Ground state of 6 logarithmic charges on the half-line x > −1 beside 2 fixed charges

6 classical unit charges move on the half-line x > −1, with the pair energy −ln|x − x′|. Each also has the energy U(x) = (1/2)x − 5 ln|x + 1| − (1/2) ln|x|, from a uniform field, a charge 5 fixed at −1 and a charge 1/2 fixed at 0. Find the lowest energy E₀, and how many charges lie on each side of 0.

Bounds, including the cost of any other n, are rounded outwards (lower ones down, upper ones up). Gaps come from the printed bounds.

With the order fixed, and the number n of charges left of 0, every term is convex, so the energy lies above its tangent plane and a stationary point is that sector's minimum. Following Stieltjes, let y = Π(x − x_i). The force on x_i from the other mobile charges is y″/(2y′), and must equal U′ = 1/2 − 5/(x + 1) − (1/2)/x. So (x² + x)y″ + (−x² + 10x + 1)y′ vanishes at all 6 zeros of y, and is a multiple of y. The leading power fixes the factor as −6x + λ, with λ still free.

Moving −6xy to the left leaves a tridiagonal eigenvalue problem for λ:
1 ↦ 6x
x ↦ 5x² + 10x + 1
x² ↦ 4x³ + 22x² + 4x
x³ ↦ 3x⁴ + 36x³ + 9x²
x⁴ ↦ 2x⁵ + 52x⁴ + 16x³
x⁵ ↦ x⁶ + 70x⁵ + 25x⁴
x⁶ ↦ 90x⁶ + 36x⁵
The leading minors of λ minus this matrix, by the three-term recursion, are
λ
λ² − 10λ − 6
λ³ − 32λ² + 194λ + 132
λ⁴ − 68λ³ + 1310λ² − 6492λ − 4536
λ⁵ − 120λ⁴ + 4798λ³ − 73076λ² + 323736λ + 229536
λ⁶ − 190λ⁵ + 13148λ⁴ − 405536λ³ + 5373556λ² − 22107384λ − 15840720
λ⁷ − 280λ⁶ + 30212λ⁵ − 1584536λ⁴ + 41699068λ³ − 503096688λ² + 1962169344λ + 1417401504

The last has 7 real roots. Each gives a y with a different n, as isolating its zeros in interval arithmetic shows, so every sector is covered. Σx and E use the unrounded zeros.
λ | Σx | zeros | n | E, at least
−0.619 | 90.619 | 3.999, 7.248, 11.144, 15.932, 21.998, 30.297 | 0 | −74.956804
8.954 | 81.046 | −0.107, 5.956, 10.018, 14.879, 20.986, 29.313 | 1 | −68.6709
21.129 | 68.871 | −0.282, −0.056, 8.282, 13.372, 19.583, 27.972 | 2 | −57.7732
35.594 | 54.406 | −0.421, −0.182, −0.036, 11.159, 17.676, 26.21 | 3 | −42.0384
52.225 | 37.775 | −0.526, −0.303, −0.13, −0.025, 14.908, 23.851 | 4 | −21.1902
70.958 | 19.042 | −0.606, −0.405, −0.231, −0.098, −0.019, 20.402 | 5 | 5.0918
91.758 | −1.758 | −0.668, −0.49, −0.325, −0.184, −0.077, −0.015 | 6 | 37.2134
Each sector attains its E, so −74.956804 ≤ E₀ ≤ −74.956803, with n = 0. Any other n costs at least 6.2 more. For n = 0, y ≈ x⁶ − 90.62x⁵ + 3182x⁴ − 55051x³ + 491300x² − 2123000x + 3430000.

Cluster bounds, for comparison. Averaging over all subsets of m charges, E is 30/(m(m − 1)) times the mean energy of a subset in the weaker field tU, with t = (m − 1)/5. The same equation gives a subset's minimum. The last column is the gap per pair, relative to the unit coupling.
m | t | best positions | minimum | factor | lower bound | gap
2 | 1/5 | 6.159, 24.045 | −5.55245 | 15 | −83.287 | 56%
3 | 2/5 | 5.106, 13.394, 26.809 | −15.83251 | 5 | −79.163 | 28%
4 | 3/5 | 4.569, 9.98, 17.452, 28.411 | −30.84888 | 5/2 | −77.123 | 14%
5 | 4/5 | 4.233, 8.278, 13.406, 20.101, 29.497 | −50.56480 | 3/2 | −75.848 | 5.9%